Quantum Max Cut on a graph with 7 vertices and 11 edges

On 7 qubits, hᵢⱼ = (1 − SWAPᵢⱼ)/2 projects on a singlet. Bound the top eigenvalue λ of Σ hᵢⱼ over the 11 edges 1–2, 1–4, 2–3, 2–7, 3–4, 3–7, 4–5, 4–6, 5–6, 5–7, 6–7.

Bounds are rounded outwards (lower ones down, upper ones up). Percentages come from the printed bounds, and the share of λ that the matching achieves is rounded down.

Any state's score bounds λ from below. A maximum cut, {1,3,5,6} | {2,4,7}, misses 2–7, 5–6, and scores 9/2 as a product state. Singlets on the matching 2–3, 4–6, 5–7 leave 1/4 on the other edges, and score 3 + 8/4 = 5.

From above, a star of d edges has Σh ≤ (d+1)/2, so the positive parts of 2⟨h⟩ − 1 form a fractional matching. Its dual, yᵢ + yⱼ ≥ 1 with y = 1/2 on every vertex, gives λ ≤ (11 + 3.5)/2 = 7.25.

Squares of Hermitian operators are nonnegative, and expand by h² = h and {hᵢⱼ, hᵢₖ} = (hᵢⱼ + hᵢₖ − hⱼₖ)/2.
  (4 − 3h₁₂ − 2h₁₄)² = 16 − 12h₁₂ − 9h₁₄ − 3h₂₄, weight 10
  (6 − 4h₁₂ − 3h₂₃ − 2h₂₇)² = 36 − 22h₁₂ − 18h₂₃ − 13h₂₇ − 6h₁₃ − 4h₁₇ − 3h₃₇, weight 4
  (9 − 2h₁₄ − 4(h₃₄ + h₄₅ + h₄₆))² = 81 − 20h₁₄ − 36(h₃₄ + h₄₅ + h₄₆) − 4(h₁₃ + h₁₅ + h₁₆) − 8(h₃₅ + h₃₆ + h₅₆), weight 6
  (6 − h₂₇ − 3(h₃₇ + h₅₇ + h₆₇))² = 36 − 6.5h₂₇ − 16.5(h₃₇ + h₅₇ + h₆₇) − 1.5(h₂₃ + h₂₅ + h₂₆) − 4.5(h₃₅ + h₃₆ + h₅₆), weight 4
  (3 − 2(h₂₃ + h₂₇ + h₃₇))² = 9 − 6(h₂₃ + h₂₇ + h₃₇), weight 23
  (3 − 2(h₅₆ + h₅₇ + h₆₇))² = 9 − 6(h₅₆ + h₅₇ + h₆₇), weight 25
The weighted sum is ≥ 0, with constant 10×16 + 4×36 + 6×81 + 4×36 + 23×9 + 25×9 = 1366. Dropping non-edges, each coefficient of −h should reach 216:
  1–2: 10×12 + 4×22 = 208, short by 8
  1–4: 10×9 + 6×20 = 210, short by 6
  2–3: 4×18 + 4×1.5 + 23×6 = 216
  2–7: 4×13 + 4×6.5 + 23×6 = 216
  3–4: 6×36 = 216
  3–7: 4×3 + 4×16.5 + 23×6 = 216
  4–5, 4–6: 6×36 = 216
  5–6: 6×8 + 4×4.5 + 25×6 = 216
  5–7, 6–7: 4×16.5 + 25×6 = 216
Since h ≤ 1, λ ≤ (1366 + 14)/216 < 6.3889.

Diagonalization certifies 5.99613 ≤ λ ≤ 5.99614. Measured from the lower end, the stars are 21% off and these squares 6.6%. At level k of a hierarchy, a semidefinite program finds the best sum of squares of degree-k polynomials in Paulis or swaps:
  Pauli level 1 (16 moments): λ ≤ 8.0336, 34% off
  swap level 1 (81 moments): λ ≤ 6.0422, 0.77% off
  Pauli level 2 (81 moments): λ ≤ 6.0096, 0.22% off
  swap level 2 (141 moments, 0.7 s): λ ≤ 5.99614, <0.001% off

Uncertified ⟨h⟩ at swap level 1 (in brackets, the top eigenstate), for one edge of each symmetry class: 0.85 (0.85) on 1–2, 0.55 (0.53) on 1–4, 0.60 (0.61) on 2–3, 0.20 (0.18) on 2–7, 0.62 (0.64) on 3–4, 0.57 (0.54) on 3–7, 0.59 (0.62) on 4–5, 0.14 (0.00) on 5–6, 0.66 (0.71) on 5–7. The relaxation puts 7.564 on the 21 pairs within {1…7}, where a total spin ≥ 1/2 allows (7 − 1)(7 + 3)/8 = 7.5. That constraint alone gives 6.0261, closing 35% of the gap.

Total spin 7/2 scores 0. For each lower total spin S, the top eigenvalue, and its bound from swap level 1 with ⟨hS²⟩ = S(S+1)⟨h⟩ imposed:
  S = 5/2, irrep [6,1], dimension 7 − 1 = 6: 2.935; bound 2.935
  S = 3/2, irrep [5,2], dimension 21 − 7 = 14: 5.056; bound 5.072
  S = 1/2, irrep [4,3], dimension 35 − 21 = 14: 5.996; bound 6.020
Only S = 1/2 has a bound reaching λ.

By the printed squares alone, the matching achieves 5/6.3889 ≥ 78.2% of λ.